A moment bootstrap for the spinless model with two repulsions on the square lattice at n = 1/2

Spinless fermions move on an infinite two-dimensional lattice. The bond vectors, in the lattice basis, are of two types:
  α: (1,0), (0,1), with t = 1, V = 1
  β (farther pairs): (1,1), (1,−1), with t = 0, V = 0.5
Each site has eight bonds.

  H = Σ_bonds [−t T_ij + V q_i q_j],

with T_ij = c†_i c_j + h.c. and q_i = n_i − ½. There are n = 1/2 fermions per site, and e is the ground-state energy per site. Which families of operators raise the lower bound on e most?

Bounds on e are rounded outwards (lower ones down, upper ones up), and a tiny safety margin can shift even round values. Gaps and percentages come from the rounded bounds.

For any operators O_a, the matrix ⟨O_a† O_b⟩ is positive semidefinite. The expectation values (moments) of a ground state averaged over the symmetries of H, particle–hole included, obey this. So the least energy of all symmetric moments that do, and that have the given density, is a lower bound, which a sum of squares certifies. Sites are named by position, so 10 is the site at (1,0). The equation of motion
  [c(11), H] = −[c(01) + c(10) + c(12) + c(21)] + 0.5 [q(00) + q(02) + q(20) + q(22)] c(11) + [q(01) + q(10) + q(12) + q(21)] c(11)
suggests which O to try.

Positive density matrices on single bonds, kept throughout, give e ≥ −2.7501. At that optimum the amplitudes g = ⟨c†_i c_j⟩ around a site have Σg² = 4 × 0.500² + 4 × 0.000² ≈ 1.000, above Pauli's limit ⟨n⟩(1 − ⟨n⟩) = 0.500 × 0.500 ≈ 0.250. Operators are taken from windows: those of radius 0 to 2, counted in bonds, around the sites 00 01 02 10 11 12 hold 6, 20 and 42 sites. Taking as O every c_i and c†_i in the largest window gives −1.5797. With windows of radius 0, 1 and 2 this bound is −1.7501, −1.6036 and −1.5797.

Upper bounds come from trial states. Uncorrelated sites, filled at random, have energy 0. A Hartree–Fock state in a doubled cell (densities that differ by up to 0.31 on equivalent sites) gives e ≤ −0.9006. Separate strips holding 17/20 of the bonds, in matrix-product states of bond dimension 50, give e ≤ −0.8614. A gap is the distance from a lower bound to −0.9006, relative to the energy 0.9006 gained over the uncorrelated sites.

Each round now tries every remaining family and keeps the best. One-site operators fill the window of radius 2, and the others that of radius 1, which has 55 bonds. Here a pair i, j is a bond; a triple i, j, k is any three connected sites; l is two bonds from i. Adjoints are included. The 7-site ρ is the density matrix of the sites 01 02 10 11 12 20 21. A ground state also has ⟨[H, O]⟩ = 0, which is tried for number-conserving O of low degree whose equation needs no new moments. Trials above a size limit were skipped. Each entry is the rise of the rounded lower bound, in percent of the distance 0.6791 from −1.5797 to the upper bound, and 0 stands for anything under 0.05.
family | new moments at first | round 1 | round 2 | round 3
{n_i, c†_i c_j} | 137 | 86.1 | 1.3 | kept
c_i c_j | 46 | 76.6 | 0 | 0
q_i c_j | 170 | 90.3 | kept | kept
q_i q_j | 70 | 73.6 | 0 | 0
c_i c_j c_k | 539 | 73.6 | 0 | 0
c†_i c_l | 157 | 0 | 0 | not tried
c_i c_l | 90 | 0 | 0 | 0
q_i c_l | 333 | 66.8 | not tried | not tried
7-site ρ | 234 | 83.9 | 0.8 | 0.3
⟨[H, O]⟩ = 0 | 0 | no equations | no equations | 0.1
Most of what {n_i, c†_i c_j} offered in round 1 is also supplied by q_i c_j. Most of what 7-site ρ offered in round 1 is also supplied by q_i c_j.

In the ladder each row adds to those above it. The last columns are some uncertified means at one optimum. Sums and limits use their unrounded values.
added | moments | largest matrix | seconds for this solve alone | lower bound | gap | T_ij on α | q_i q_j on α | q_i q_j on β | Σg² | Pauli's limit
bonds only | 3 | 2 | <0.1 | −2.7501 | 205% | 1.000 | −0.250 | −0.250 | 1.000 | 0.250
c_i | 14 | 42 | <0.1 | −1.5797 | 75% | 0.415 | −0.250 | −0.250 | 0.172 | 0.250
q_i c_j | 184 | 152 | 0.3 | −0.9665 | 7.3% | 0.402 | −0.079 | −0.005 | 0.161 | 0.250
{n_i, c†_i c_j} | 311 | 153 | 1 | −0.9577 | 6.3% | 0.404 | −0.075 | −0.001 | 0.163 | 0.250
7-site ρ | 502 | 153 | 1 | −0.9558 | 6.1% | 0.405 | −0.074 | 0.002 | 0.164 | 0.250
all the others at once | 1977 | 344 | 20 | −0.9469 | 5.1% | 0.405 | −0.071 | 0.007 | 0.164 | 0.250

From the bound −0.9558 after round 3, leaving out c_i costs 0.0473; q_i c_j costs 0.0347; {n_i, c†_i c_j} costs 0.0050; 7-site ρ costs 0.0019.

The gap 0.0463 of the best bound splits among the terms of H by the difference of their uncertified means:
term | coefficient per site | mean in the bound | in the best trial state | part of the gap
T_ij on α bonds | −2 | 0.4053 | 0.3968 | 0.017
q_i q_j on α bonds | 2 | −0.0714 | −0.0642 | 0.014
q_i q_j on β bonds | 1 | 0.0065 | 0.0214 | 0.015

Result: −0.9469 ≤ e ≤ −0.9006, a gap of 5.1%.